Is Seidl's plan optimal for two particles with a Gaussian repulsion?

On a continuous line, the unit cells from x = 0 to 11 have constant densities ρ = A 0.2, B 0.1, C 0.1, D 0.1, E 0.3, F 0.3, G 0.3, H 0.2, J 0.1, K 0.1, L 0.2. Pairs at distance d repel with w = exp(−d²/30.25). V is the least mean repulsion of any plan, a joint distribution of the 2 positions with density ρ.

Bounds on V are rounded outwards (lower ones down, upper ones up), and percentages come from the printed numbers. Numbers after “at least” are rounded down, and those after “within” up, as is the constant κ.

With ∫xρ = 11.2 and ∫x²ρ ≈ 79.67, the mean d² of a pair is at most 2(79.67 − 125.44/2) = 33.9, which would need a fixed centre of mass. As w is falling and convex in d², V ≥ 0.326.

The running totals of ρ are 0.2, 0.3, 0.4, 0.5, 0.8, 1.1, 1.4, 1.6, 1.7, 1.8, 2. Seidl's plan puts particles where they reach t and t + 1, for t uniform in (0, 1), moving linearly through
t | positions | repulsion, at the unrounded positions
0 | 0, 5.67 | 0.346
0.1 | 0.5, 6 | 0.368
0.2 | 1, 6.33 | 0.391
0.3 | 2, 6.67 | 0.487
0.4 | 3, 7 | 0.589
0.5 | 4, 7.5 | 0.667
0.6 | 4.33, 8 | 0.641
0.7 | 4.67, 9 | 0.538
0.8 | 5, 10 | 0.438
1 | 5.67, 11 | 0.391
Integrating over t gives V ≤ 0.4897972. The plan would be optimal if w were convex in d, but w is concave below d ≈ 3.89. The tangent at d = 6.17 stays under w down to 0, and using it on that stretch makes w convex and gives V ≥ 0.4583057. The two differ because neighbours come within 3.50.

A plan on cell centres becomes a continuous one, with the same distances, when all particles slide together across their cells. This one gives V ≤ 0.4802:
probability | cells | d | repulsion, rounded
0.2 | AG | 6 | 0.3042
0.1 | BH | 6 | 0.3042
0.1 | CH | 5 | 0.4376
0.1 | DJ | 5 | 0.4376
0.1 | EK | 5 | 0.4376
0.2 | EL | 6 | 0.3042
0.1 | FF | 0 | 1.0000
0.1 | FG | 1 | 0.9675

For a lower bound, take any plan and round each coordinate up or down at random, independently and without bias, to a mesh of spacing h. That adds a variance of h²/6 on average, so if w″ ≤ κ the repulsion rises by at most κh²/6 for each pair. Here w″ peaks at d² = 45.375, and κ = 0.0296 suffices. Whatever the plan, each cell's weight goes equally to its ends, giving node occupations m. So for any potential u on the nodes, the rounded plan costs at least the mesh bound, Σmu + min(repulsion − Σu), minimized over all their configurations. For h = 1, with an optimal u rounded:
x = 0, 1, 2, 3, 4, 5, 6, 7, 8, 9, 10, 11: m = 0.1, 0.15, 0.1, 0.1, 0.2, 0.3, 0.3, 0.25, 0.15, 0.1, 0.15, 0.1; u = 0, 0.1063, 0.2397, 0.3782, 0.5299, 0.6633, 0.6958, 0.5895, 0.451, 0.2993, 0.1659, 0.0325
Rounded down, Σmu is 0.86453 and the minimum is −0.39167, with particles at 4 and 8.

Finer meshes, with upper bounds from sliding plans across cells of side h (the best of which stands for V in gap/V), give
h | nodes | mesh bound | κh²/6, rounded up | V ≥ | V ≤ | gap/V | time
1 | 12 | 0.4728 | 0.0050 | 0.4678 | 0.4802 | 2.6% | 0.01 s
1/2 | 23 | 0.4736 | 0.0013 | 0.4723 | 0.4763 | 0.84% | 0.01 s
1/4 | 45 | 0.47430 | 0.00031 | 0.47399 | 0.47485 | 0.18% | 0.01 s
1/8 | 89 | 0.474384 | 0.000078 | 0.474306 | 0.474535 | 0.048% | 0.03 s
1/16 | 177 | 0.474423 | 0.000020 | 0.474403 | 0.474459 | 0.012% | 0.07 s
1/32 | 353 | 0.4744271 | 0.0000049 | 0.4744222 | 0.4744382 | 0.0034% | 0.2 s

In the finest mesh plan, particles can coincide, and the centre of mass has variance 2.1, against 2.9 in Seidl's. A particle's mean distance to its nearest neighbour, by its cell, is (uncertified)
cell | A | B | C | D | E | F | G | H | J | K | L
Seidl's plan | 5.50 | 5.00 | 4.33 | 3.75 | 4.08 | 5.31 | 4.92 | 3.67 | 4.00 | 4.67 | 5.17
mesh plan | 6.09 | 5.64 | 5.14 | 4.79 | 5.52 | 0.89 | 4.73 | 5.28 | 4.80 | 5.26 | 5.76

The best of these bounds are 0.4744222 ≤ V ≤ 0.4744382, so Seidl's plan is too high by at least 3.2%. Changing the range in w = exp(−d²/s), and taking the better of the mesh h = 1/16 and the bounds from Seidl's plan:
s | V ≥ | V ≤ | Seidl's plan | which is
2.25 | 0.0006925 | 0.0006926 | 0.0006926 | optimal, as the tangent at d = 1.69 leaves w unchanged at all its distances
12.25 | 0.185568 | 0.185615 | 0.185615 | within 0.026%, but not proved optimal
81 | 0.7202 | 0.7204 | 0.7621 | too high by at least 5.7%
272.25 | 0.8916 | 0.8917 | 0.9218 | too high by at least 3.3%